Five protons in the 0g9/2 shell with J = 0 and J = 2 pairing: bounds on the lowest I = 15/2 level

Five protons occupy one j = 9/2 orbit, a finite basis of 10 states, as in the simplest model of ⁹⁵Rh on a ⁹⁰Zr core. In MeV,
H = −n₀ − n₂,
where n_J counts the pairs of angular momentum J = 0, 2, …, 8. Bound E, the lowest of the two levels with total spin I = 15/2.

Bounds are rounded outwards (lower ones down, upper ones up). Gaps and percentages come from the printed numbers.

⟨H⟩ depends only on the mean n_J ≥ 0, so minimizing it under any conditions that every state obeys bounds E from below. There are 5·4/2 = 10 pairs, so E ≥ 10·(−1) = −10. Written as a sum over pairs, I² fixes X = 6 n₂ + 20 n₄ + 42 n₆ + 72 n₈ at I(I + 1) + 5·3·j(j + 1) = 255/4 + 1485/4 = 435. These sum rules give −4.32, at n₂ = 95/22 and n₈ = 125/22.

The square of the rank-k multipole operator (k = 2, …, 9) can't be negative. Recoupled into pairs, it is G_k = 5 + 2 Σ R_k(J) n_J ≥ 0, with R_k(J) = −10{9/2 9/2 J; 9/2 9/2 k} (a 6j symbol). With v particles unpaired (the seniority), the quasi-spin Casimir gives n₀ = (5 − v)(7 − v)/20. The levels divide into 1 with v = 3 and 1 with v = 5, so n₀ ≤ 2/5.

Of these 9 inequalities the minimum violates two. Each step imposes the violated one that raises the bound most. Bounds come from the unrounded minima.
1. G₃ = 5 − (858 n₀ + 299 n₂ − 347 n₄ − 160 n₆ + 420 n₈)/429 is −3.57 there. Imposing G₃ ≥ 0 gives E ≥ −3.00, at n₂ ≈ 2.99, n₆ ≈ 2.92 and n₈ ≈ 4.09. In its place, G₆ (which was −0.18) would give −4.32.
2. G₆ = 5 + (858 n₀ − 416 n₂ + 328 n₄ − 365 n₆ − 75 n₈)/429 is −1.10 there. Imposing G₆ ≥ 0 gives E ≥ −2.88, at n₂ ≈ 2.88, n₄ ≈ 0.558, n₆ = 97/44 and n₈ ≈ 4.36.
Now all 9 hold. The linear program's multipliers give a certificate, in which no term after the first is negative in this sector. Using Σ n_J = 10,
H = −3923/1364 + (411/1364) n₀ + (247/620) G₃ + (13/124) G₆ + (29/1860) (X − 435) ≥ −3923/1364.
Leaving out one group at a time, the linear program falls to −4.32 without the odd-rank G_k and to −3.00 without the even-rank G_k, and can spare seniority.

Trial states in this sector bound E from above. The one of seniority 3, with n_J ≈ 0.40, 0.45, 3.18, 2.03, 3.94, gives E ≤ −0.85. One of greatest G₂, with n_J ≈ 0.40, 0.45, 3.18, 2.03, 3.94, gives E ≤ −0.85. The best I = 15/2 vector in 7 determinants (10 ms), with n_J ≈ 0, 1.36, 2.10, 2.86, 3.67, gives E ≤ −1.36. The best vector's excess of 1.52 MeV over −2.88 comes from the certificate's terms (multiplier times value in the unrounded state), led by (247/620)·3.22 for G₃ (84%) and (13/124)·2.20 for G₆ (15%). The other 1% is rounding.

For O of the form a†a†a† (T1) or a†a†a (T2), the three-body terms of O†O + OO† ≥ 0 cancel, which leaves 22 matrix conditions on the n_J, of size ≤ 5. Step 2 violates eight, above all T2 at rank 3/2. That one implies 24 n₀ − 73 n₂ + 262 n₄ + 29 n₆ − 66 n₈ ≥ 0, where step 2 has −288, and this cut alone gives −2.56. With all 22, a minimum (uncertified) has n_J ≈ 0.05, 2.15, 1.55, 1.99, 4.27.
conditions | E ≥ | gap | time
sum rules | −4.32 | 296% | <1 ms
linear program | −2.88 | 152% | 1 ms
+ T1 | −2.24 | 88% | 20 ms
+ T2 | −2.20 | 84% | 40 ms
Gaps to the upper bound are shares of the 1 MeV spread of the pair energies. So −2.20 ≤ E ≤ −1.36 MeV, with the lower bound from the T2 row, whose own certificate isn't printed.

Adding ⟨H⟩ ≤ −1.36 and extremizing each n_J encloses its mean in the true lowest state.
J | linear program | + T1, T2
0 | 0.00 to 0.40 | 0.00 to 0.40
2 | 0.96 to 2.88 | 0.96 to 2.19
4 | 0.00 to 3.18 | 0.98 to 2.67
6 | 0.43 to 5.62 | 1.80 to 4.50
8 | 2.55 to 5.00 | 3.03 to 4.28